Sums of squares for a spin-½ chain with YXY, ZZ and Z terms

Each site n ∈ ℤ has a spin ½, with Pauli matrices Xₙ, Yₙ, Zₙ, and

H = Σₙ [−YₙXₙ₊₁Yₙ₊₂ − 2 ZₙZₙ₊₁ + 0.5 Zₙ].

Bound the ground-state energy per site, e, by writing H as a constant plus squares.

Bounds are rounded outwards (lower ones down, upper ones up), but values after ≈ are rounded to the nearest. Gaps come from the printed numbers.

Term by term, e ≥ −3.5. Anticommuting terms do better: (−Y₁X₂Y₃ − 2Z₃Z₄)² = 5, which leaves 0.5Z₁, so e ≥ −0.5 − √5 ≥ −2.737.

A square A†A has a nonnegative mean, and a Pauli string's lies in [−1, 1]. Write ≃ for equality once summed over translates.
A = 3 + Z₂ − 2Z₁Z₂ − Y₂X₃Y₄ has A†A = 15 − 4Z₁ + 6Z₂ − 12Z₁Z₂ − 6Y₂X₃Y₄ ≃ 15 + 2Z₁ − 12Z₁Z₂ − 6Y₁X₂Y₃.
The summand of H is then ≃ (1/6) A†A − 5/2 + (1/6) Z₁, so e ≥ −5/2 − 1/6 = −8/3 ≈ −2.6667.

A better choice:
B = 7 − 3Z₁ + 3Z₂ − 6Z₁Z₂ − 2iX₂X₃Y₄ − 4Y₂X₃Y₄ has B†B = 123 − 78Z₁ + 94Z₂ − 102Z₁Z₂ − 44Y₂X₃Y₄ ≃ 123 + 16Z₁ − 102Z₁Z₂ − 44Y₁X₂Y₃.
C = 2 + Z₁ + Z₂ − Y₁X₂Y₃ has C†C = 7 + 4Z₁ + 4Z₂ + 2Z₁Z₂ − 4Y₁X₂Y₃ ≃ 7 + 8Z₁ + 2Z₁Z₂ − 4Y₁X₂Y₃.
The summand of H is then ≃ (17/848) B†B + (19/848) C†C − 139/53 − (3/106) Y₁X₂Y₃, so e ≥ −139/53 − 3/106 = −281/106 ≈ −2.6509.

Matrix-product states of bond dimension χ give e ≤ −2.545 (χ = 2), −2.59119 (χ = 4) and −2.59151 (χ = 8 to 32). From its unrounded means, the best has ⟨B†B⟩ = 1.14 and ⟨C†C⟩ = 0.60. With their weights these contribute 0.0229 + 0.0134 = 0.0363 to its excess of about 0.0594 over −281/106, and the leftover strings the rest. The best product state found has −2.50000, which puts the correlation energy at about 0.09151. Gaps to −2.59151 below are fractions of that.

A semidefinite program finds the best squares built from all strings, of limited length, in a window of sites, with leftover terms of H bounded by their size:

most factors | most sites spanned | window | strings | e ≥ | gap | time
1 | 1 | 4 | 13 | −3.5 | 993% | 0.02 s
1 | 1 | 12 | 37 | −3.5 | 993% | 0.02 s
2 | 2 | 4 | 40 | −2.628 | 40% | 0.03 s
2 | 2 | 10 | 112 | −2.606 | 16% | 0.08 s
2 | 3 | 6 | 100 | −2.602 | 11% | 0.06 s
3 | 3 | 4 | 112 | −2.611 | 21% | 0.05 s
3 | 3 | 6 | 208 | −2.6014 | 11% | 0.2 s
2 | 3 | 10 | 184 | −2.5955 | 4.4% | 0.2 s
3 | 3 | 8 | 304 | −2.59234 | 0.91% | 1 s
3 | 3 | 12 | 496 | −2.59190 | 0.43% | 6 s
3 | 4 | 6 | 397 | −2.6014 | 11% | 0.6 s
4 | 4 | 6 | 640 | −2.6014 | 11% | 2 s

So −2.59190 ≤ e ≤ −2.59151. The lower bound comes from the row (3, 3, 12), by a separate certificate that is not printed. The row (2, 3, 10) falls from −2.5955 to −2.610 when the squares may not use Xₙ anywhere, −2.608 without Yₙ, −2.5986 without YₙYₙ₊₁, −2.5972 without ZₙYₙ₊₁, −2.5972 without YₙZₙ₊₁, −2.5969 without XₙZₙ₊₁, −2.5969 without ZₙXₙ₊₁ and −2.5966 without YₙXₙ₊₁. Other strings, which it uses no more than these, were not tested.

uncertified mean | best row's optimum | trial state
YₙXₙ₊₁Yₙ₊₂ | 0.186 | 0.184
ZₙZₙ₊₁ | 0.966 | 0.966
Zₙ | −0.948 | −0.950